Choosing moments to bound the energy of a seven-site cluster with 11 bonds in the extended Hubbard model

The seven sites have one orbital each, and the 11 bonds are 1–2–…–7, 1–4, 1–5, 2–6, 2–7 and 3–5. The Hamiltonian is H = −t Σ hᵢⱼ + U Σ nᵢ↑nᵢ↓ + V Σ (nᵢ − 1)(nⱼ − 1), where hᵢⱼ = Σσ (c†ᵢσ cⱼσ + h.c.) hops along a bond. Here t = −1, U = 3 and V = 0.5 on the bonds, so energies are in units of |t|.

E₀ is the lowest energy of this finite lattice model with seven electrons. Which of 10 families of constraints raise a lower bound on it most cheaply?

Bounds are rounded outwards (lower ones down, upper ones up), and in the table of candidates, shares between 1.5% and 2% are rounded down. Unless stated otherwise, gaps and percentages come from the printed numbers.

The one-electron levels are −2.518, −1.497, −0.752, 0 (twice), 1.520 and 3.247, so seven free electrons leave an open shell, with one in the two orbitals at 0, at a total of −9.53. With the interaction, the best determinant found gives E₀ ≤ −5.326, and a Lanczos vector of spin 1/2 over 1225 determinants gives E₀ ≤ −5.896. Their difference, 0.570, serves as the correlation energy.

A ground state chosen with total Sᶻ = ½ makes the matrix ⟨A†B⟩ positive semidefinite for A, B in any list of operators, and has ⟨A†(Σnᵢ − 7)⟩ = ⟨A†(Sᶻ − ½)⟩ = 0, so the least ⟨H⟩ under these conditions is a lower bound. The first list has 1, cᵢσ, nᵢ, nᵢ↑nᵢ↓, cᵢ↑cᵢ↓, the spins Sᵢ and their adjoints. Averaging over the symmetry (1↔3) leaves 223 unknown moments, and the bound is −9.170. No state has the optimal moments found. They make site 7 empty, single and double with probabilities p₀ = 0.000, p₁ = 1.000 and p₂ = 0.000, for which Cauchy–Schwarz limits √(⟨h₂₇⟩² + ⟨h₆₇⟩²) to √(8p₁)(√p₀ + √p₂) = 0.00, yet they have √(1.323² + 1.216²) = 1.80.

At site 1 the equations of motion are
  [c₁↑, H] = c₂↑ + c₄↑ + c₅↑ + 3n₁↓c₁↑ + φc₁↑,
  [n₁↓c₁↑, H] = 3n₁↓c₁↑ + φn₁↓c₁↑ + (n₁↓c₂↑ − S⁻₁c₂↓ + c†₂↓c₁↑c₁↓) + (n₁↓c₄↑ − S⁻₁c₄↓ + c†₄↓c₁↑c₁↓) + (n₁↓c₅↑ − S⁻₁c₅↓ + c†₅↓c₁↑c₁↓),
where φ = 0.5(n₂ − 1) + 0.5(n₄ − 1) + 0.5(n₅ − 1) is the potential of the other sites.
They suggest some of these 10 candidates, each taken together with adjoints, spin-rotated images and i ↔ j:
- Hubbard operators: nᵢ↓cᵢ↑ on the 7 sites
- spin-flip hops: c†ᵢ↑cⱼ↓ on the 11 bonds
- triplet pairs: cᵢ↑cⱼ↑ on the 11 bonds
- spin-dressed electrons: Sᶻᵢcⱼ↑ + S⁻ᵢcⱼ↓ on the 11 bonds
- pair-dressed holes: c†ⱼ↓cᵢ↑cᵢ↓ on the 11 bonds
- exchange operators: Sᵢ·Sⱼ on the 11 bonds
- spin-dressed Hubbard operators: Sᶻᵢ(nⱼ↓ − ½)cⱼ↑ + S⁻ᵢ(nⱼ↑ − ½)cⱼ↓ on the 11 bonds
- distant charge dressings: nᵢcₖ↑ on the 9 pairs i, k two bonds apart
- distant hops: c†ᵢσ cₖσ′ on the 9 pairs i, k two bonds apart
- two-site density matrices: ρ ⪰ 0 on the 11 bonds

Each round tries every candidate left. The table gives the share of the remaining gap that it closes, and in brackets the moments that it adds. Of those that close at least 2% and a third of the round's largest share, the best per added moment is kept. A row ends when its family is kept, and too large means over 3500 moments. We stop after six rounds. Figures for sets whose bounds aren't printed use unrounded values.

candidate | round 1 | round 2 | round 3 | round 4 | round 5 | round 6
Hubbard operators | 60% (94)
spin-flip hops | 0.1% (381) | 0.2% (349) | 1% (349) | 1% (314) | 1% (252) | 0.2% (252)
triplet pairs | <0.1% (153) | 0% (137) | 0.3% (137) | 0.1% (137) | 0% (137) | <0.1% (137)
spin-dressed electrons | 0% (459) | 34% (539) | 34% (539) | 54% (879)
pair-dressed holes | 29% (379) | 6% (487) | 5% (487) | 13% (766) | 14% (1021) | too large
exchange operators | 0% (133) | 0% (133) | 0.1% (133) | <0.1% (133) | 1% (92) | 1.9% (75)
spin-dressed Hubbard operators | 0% (520) | 5% (539) | 19% (539) | 21% (946) | 25% (1001)
distant charge dressings | 8% (308) | 36% (370) | 27% (370)
distant hops | 7% (463) | 7% (437) | 4% (437) | 1.6% (385) | 4% (301) | 3% (301)
two-site density matrices | 28% (48) | 19% (0)

round | added | moments | largest block | seconds for the kept set | E₀ ≥ | gap/correlation energy
1 | Hubbard operators | 317 | 17 | 0.1 | −7.221 | 232%
2 | two-site density matrices | 317 | 17 | 0.2 | −6.974 | 189%
3 | distant charge dressings | 687 | 25 | 0.6 | −6.685 | 138%
4 | spin-dressed electrons | 1566 | 41 | 2.6 | −6.261 | 64%
5 | spin-dressed Hubbard operators | 2567 | 57 | 10 | −6.171 | 48%
6 | distant hops | 2868 | 57 | 11 | −6.163 | 47%

The spin-dressed electrons work together with the Hubbard operators: they raise the bound by under 0.001 in round 1, but by 0.455 in round 2. Once the Hubbard operators are in, the gain from pair-dressed holes falls from 0.941 to 0.082. Leaving one family out of the final set multiplies its gap by 5.9 (Hubbard operators), 1.11 (two-site density matrices), 1.89 (distant charge dressings), 2.3 (spin-dressed electrons), 1.31 (spin-dressed Hubbard operators) and 1.03 (distant hops).

Here are some uncertified moments of the optima found, beside the symmetry-averaged trial state's. Spin correlations are left out where the energy needn't fix them yet.

moment | round 1 | round 2 | round 6 | trial state
⟨n₁⟩ | 0.985 | 0.985 | 0.964 | 0.985
⟨n₂⟩ | 0.969 | 0.992 | 0.957 | 0.908
⟨n₄⟩ | 1.060 | 1.072 | 1.103 | 1.163
⟨n₅⟩ | 1.000 | 0.969 | 0.981 | 0.914
⟨n₆⟩ | 0.976 | 0.962 | 0.955 | 0.910
⟨n₇⟩ | 1.025 | 1.034 | 1.075 | 1.134
⟨n₁↑n₁↓⟩ | 0.088 | 0.090 | 0.097 | 0.108
⟨n₂↑n₂↓⟩ | 0.129 | 0.136 | 0.141 | 0.132
⟨n₄↑n₄↓⟩ | 0.162 | 0.168 | 0.216 | 0.269
⟨n₅↑n₅↓⟩ | 0.128 | 0.126 | 0.157 | 0.127
⟨n₆↑n₆↓⟩ | 0.115 | 0.118 | 0.139 | 0.122
⟨n₇↑n₇↓⟩ | 0.127 | 0.138 | 0.188 | 0.239
⟨h₁₂⟩ | −0.747 | −0.736 | −0.773 | −0.820
⟨h₁₄⟩ | −0.857 | −0.900 | −0.837 | −0.895
⟨h₁₅⟩ | −0.528 | −0.473 | −0.413 | −0.242
⟨h₂₆⟩ | −0.537 | −0.445 | −0.305 | −0.080
⟨h₂₇⟩ | −1.050 | −1.101 | −1.096 | −1.235
⟨h₄₅⟩ | −0.944 | −0.890 | −0.997 | −1.076
⟨h₅₆⟩ | −0.973 | −1.077 | −1.104 | −1.252
⟨S₁·S₂⟩ | – | – | −0.147 | −0.131
⟨S₁·S₄⟩ | – | – | −0.165 | −0.160
⟨S₁·S₅⟩ | – | – | −0.041 | −0.002
⟨S₂·S₆⟩ | – | – | 0.016 | 0.048
⟨S₂·S₇⟩ | – | – | −0.249 | −0.257
⟨S₄·S₅⟩ | – | – | −0.173 | −0.188

With the multipliers checked in interval arithmetic, the families kept give −6.163 ≤ E₀ ≤ −5.896. For other values of V, here is the bracket with the first list and Hubbard operators, and the share of it that one more family closes.

V | 0 | 0.375 | 0.75 | 1.5 | 3
E₀ ≤ | −5.452 | −5.779 | −6.145 | −7.321 | −14.515
E₀ ≥ | −6.429 | −7.010 | −7.681 | −10.053 | −18.070
spin-flip hops | 0% | 0.2% | 0.3% | 3% | 7%
triplet pairs | 0% | 0% | 0% | 0.3% | 2%
spin-dressed electrons | 66% | 42% | 21% | 5% | 5%
pair-dressed holes | 8% | 7% | 5% | 7% | 15%
exchange operators | 0% | 0% | 0% | 0% | 0%
spin-dressed Hubbard operators | 12% | 6% | 3% | 1% | 3%
distant charge dressings | 6% | 29% | 47% | 68% | 75%
distant hops | 0% | 6% | 10% | 22% | 32%
two-site density matrices | 5% | 18% | 17% | 12% | 16%